Charge transfer with three strictly correlated electrons on 8 sites of a diamond lattice

A finite lattice model has three electrons, at most one per site. With coordinates in units of 1/√3, the sites are A (3,3,0), B (2,2,1), C (0,4,1), D (1,3,2), E (2,0,3), F (0,2,3), G (2,4,3), H (1,1,4). The Coulomb pair energy 120/r is rounded to w = 120, 73, 63, 52, 48, 42 at squared distances r² = 1, 8/3, 11/3, 16/3, 19/3, 8. For 0 ≤ x ≤ 0.75 the mean occupations are ρ = A x, B 0.55, C 0.55, D 0.75 − x, E x, F 0.15, G 0.75 − x, H 0.25. A plan is a mixture of configurations (lists of occupied sites) with these means, and V(x) is the least mean repulsion of any plan.

The pair energies are
    B  C   D  E   F   G   H
A 120 63  73 48  48  63  42
B     73 120 73  73  73  63
C        120 42  73  73  48
D            63 120 120  73
E                73  52 120
F                    73 120
G                        63

Lower bounds. For a potential u on the sites, let c be the least of repulsion minus summed u over the 56 configurations. Averaging over a plan gives V(x) ≥ c + Σ u_i ρ_i(x), a line of slope u_A + u_E − u_D − u_G. Each u below is optimal at the stated x, and a configuration that attains c is in brackets.
1. At x = 0, u = (21, 78, 78, 172, 0, 78, 93, 21) has c = 241 − 271 = −30 (ADF) and Σuρ = 301.5 − 244x, so V ≥ 271.5 − 244x.
2. At x = 0.75, u = (53, 88, 0, 31, 16, 16, 10, 0) has c = 241 − 157 = 84 (ABE) and Σuρ = 81.55 + 28x, so V ≥ 165.55 + 28x.
3. Lines 1 and 2 cross at x ≈ 0.39, where u = (17, 52, 39, 78, 0, 39, 39, 4) has c = 184 − 95 = 89 (ACF) and Σuρ = 144.65 − 100x, so V ≥ 233.65 − 100x.
4. Lines 1 and 3 cross at x ≈ 0.26, where u = (0, 68, 41, 113, 12, 41, 51, 16) has c = 184 − 125 = 59 (ADE) and Σuρ = 193.1 − 152x, so V ≥ 252.1 − 152x.
5. Lines 2 and 3 cross at x ≈ 0.53, where u = (57, 92, 25, 56, 4, 25, 35, 0) has c = 241 − 174 = 67 (ABF) and Σuρ = 136.35 − 30x, so V ≥ 203.35 − 30x.
6. Lines 1 and 4 cross at x ≈ 0.21, where u = (10, 78, 63, 157, 0, 63, 73, 16) has c = 188 − 183 = 5 (ADH) and Σuρ = 263.5 − 220x, so V ≥ 268.5 − 220x.
7. Lines 3 and 4 cross at x ≈ 0.35, where u = (0, 54, 41, 99, 2, 41, 41, 6) has c = 184 − 101 = 83 (ADE) and Σuρ = 164.9 − 138x, so V ≥ 247.9 − 138x.
8. Lines 3 and 5 cross at x ≈ 0.43, where u = (21, 56, 35, 66, 4, 35, 35, 0) has c = 153 − 60 = 93 (ACE) and Σuρ = 131.05 − 76x, so V ≥ 224.05 − 76x.
9. Lines 2 and 5 cross at x ≈ 0.65, where u = (41, 76, 0, 31, 4, 16, 10, 0) has c = 241 − 133 = 108 (ABF) and Σuρ = 74.95 + 4x, so V ≥ 182.95 + 4x.
10. Lines 1 and 6 cross at x ≈ 0.13, where u = (16, 78, 69, 163, 0, 69, 79, 16) has c = 241 − 248 = −7 (ADF) and Σuρ = 276.7 − 226x, so V ≥ 269.7 − 226x.
11. Lines 4 and 6 cross at x ≈ 0.24, where u = (10, 78, 51, 145, 0, 51, 61, 4) has c = 184 − 155 = 29 (ADE) and Σuρ = 234.1 − 196x, so V ≥ 263.1 − 196x.

Upper bounds. At both ends, and wherever the highest line changes, a plan attains it:
x = 0: 0.45 BDG + 0.25 CDH + 0.15 CFG + 0.1 BCG + 0.05 CDG costs 0.45·313 + 0.25·241 + 0.15·219 + 0.1·219 + 0.05·313 = 271.5.
Lines 1 and 10, x = 1.8/18 = 0.1: 0.3 BCG + 0.25 CDH + 0.2 BDG + 0.1 ADF + 0.1 DEG + 0.05 BFG costs 0.3·219 + 0.25·241 + 0.2·313 + 0.1·241 + 0.1·235 + 0.05·219 = 247.1.
Lines 10 and 6, x = 1.2/6 = 0.2: 0.3 BCG + 0.2 ADH + 0.2 CDE + 0.15 BFG + 0.1 BDG + 0.05 CDH costs 0.3·219 + 0.2·188 + 0.2·225 + 0.15·219 + 0.1·313 + 0.05·241 = 224.5.
Lines 6 and 11, x = 5.4/24 = 0.225: 0.325 BCG + 0.225 ADH + 0.225 CDE + 0.15 BFG + 0.05 BDG + 0.025 BDH costs 0.325·219 + 0.225·188 + 0.225·225 + 0.15·219 + 0.05·313 + 0.025·256 = 219.
Lines 11 and 4, x = 11/44 = 0.25: 0.35 BCG + 0.2 ADH + 0.2 CDE + 0.15 BFG + 0.05 ADE + 0.05 BDH costs 0.35·219 + 0.2·188 + 0.2·225 + 0.15·219 + 0.05·184 + 0.05·256 = 214.1.
Lines 4 and 7, x = 4.2/14 = 0.3: 0.3 BCG + 0.15 ADE + 0.15 ADH + 0.15 BFG + 0.15 CDE + 0.1 BCH costs 0.3·219 + 0.15·184 + 0.15·188 + 0.15·219 + 0.15·225 + 0.1·184 = 206.5.
Lines 7 and 3, x = 14.25/38 = 0.375: 0.3 ADE + 0.225 BCG + 0.175 BCH + 0.075 ADH + 0.075 BCF + 0.075 BFG + 0.075 CEG costs 0.3·184 + 0.225·219 + 0.175·184 + 0.075·188 + 0.075·219 + 0.075·219 + 0.075·167 = 196.15.
Lines 3 and 8, x = 9.6/24 = 0.4: 0.35 ADE + 0.25 BCH + 0.2 BCG + 0.05 AFG + 0.05 BCF + 0.05 BFG + 0.05 CEG costs 0.35·184 + 0.25·184 + 0.2·219 + 0.05·184 + 0.05·219 + 0.05·219 + 0.05·167 = 193.65.
Lines 8 and 5, x = 20.7/46 = 0.45: 0.3 ADE + 0.25 BCH + 0.15 AFG + 0.15 BCE + 0.15 BCG costs 0.3·184 + 0.25·184 + 0.15·184 + 0.15·188 + 0.15·219 = 189.85.
Lines 5 and 9, x = 20.4/34 = 0.6: 0.25 BCH + 0.15 ABF + 0.15 ACE + 0.15 ADE + 0.15 AEG + 0.15 BCE costs 0.25·184 + 0.15·241 + 0.15·153 + 0.15·184 + 0.15·163 + 0.15·188 = 185.35.
Lines 9 and 2, x = 17.4/24 = 0.725: 0.275 ACE + 0.275 BCE + 0.25 ABH + 0.125 AEF + 0.025 ABF + 0.025 ADE + 0.025 AEG costs 0.275·153 + 0.275·188 + 0.25·225 + 0.125·169 + 0.025·241 + 0.025·184 + 0.025·163 = 185.85.
x = 0.75: 0.3 ACE + 0.25 ABH + 0.25 BCE + 0.15 AEF + 0.05 ABE costs 0.3·153 + 0.25·225 + 0.25·188 + 0.15·169 + 0.05·241 = 186.55.
Mixing neighbouring plans attains it in between, so V is exact throughout. Its greatest sag below its end-to-end chord is 32.88, and relative to that the largest gap was 55% with 2 lines, 21% with 3 or 4, 6.3% with 5, 5.3% with 6 to 8, 1.4% with 9 and 1.2% with 10.

At a kink two potentials are optimal, so their difference stops a combination of counts n from fluctuating:
x | slope | in every optimal plan
0.1 | −244 → −226 | 9n(BE) + 4n(AH) − 5n(G) = 4, and also n(ABEH) = 1
0.2 | −226 → −220 | n(BEH) = 1
0.225 | −220 → −196 | n(ABE) = 1
0.25 | −196 → −152 | n(EH) − n(D) = 0
0.3 | −152 → −138 | 5n(ACF) − 2n(BD) = 3
0.375 | −138 → −100 | n(A) − n(D) = 0
0.4 | −100 → −76 | n(ABE) − n(D) = 1
0.45 | −76 → −30 | 23n(AB) + 5n(EGH) = 28
0.6 | −30 → 4 | 25n(EH) + 16n(F) + 9n(AB) = 34, and also n(EFH) = 1
0.725 | 4 → 28 | n(ABE) = 2
For any bias b between −76 and −30, V(x) − bx is least at x = 0.45.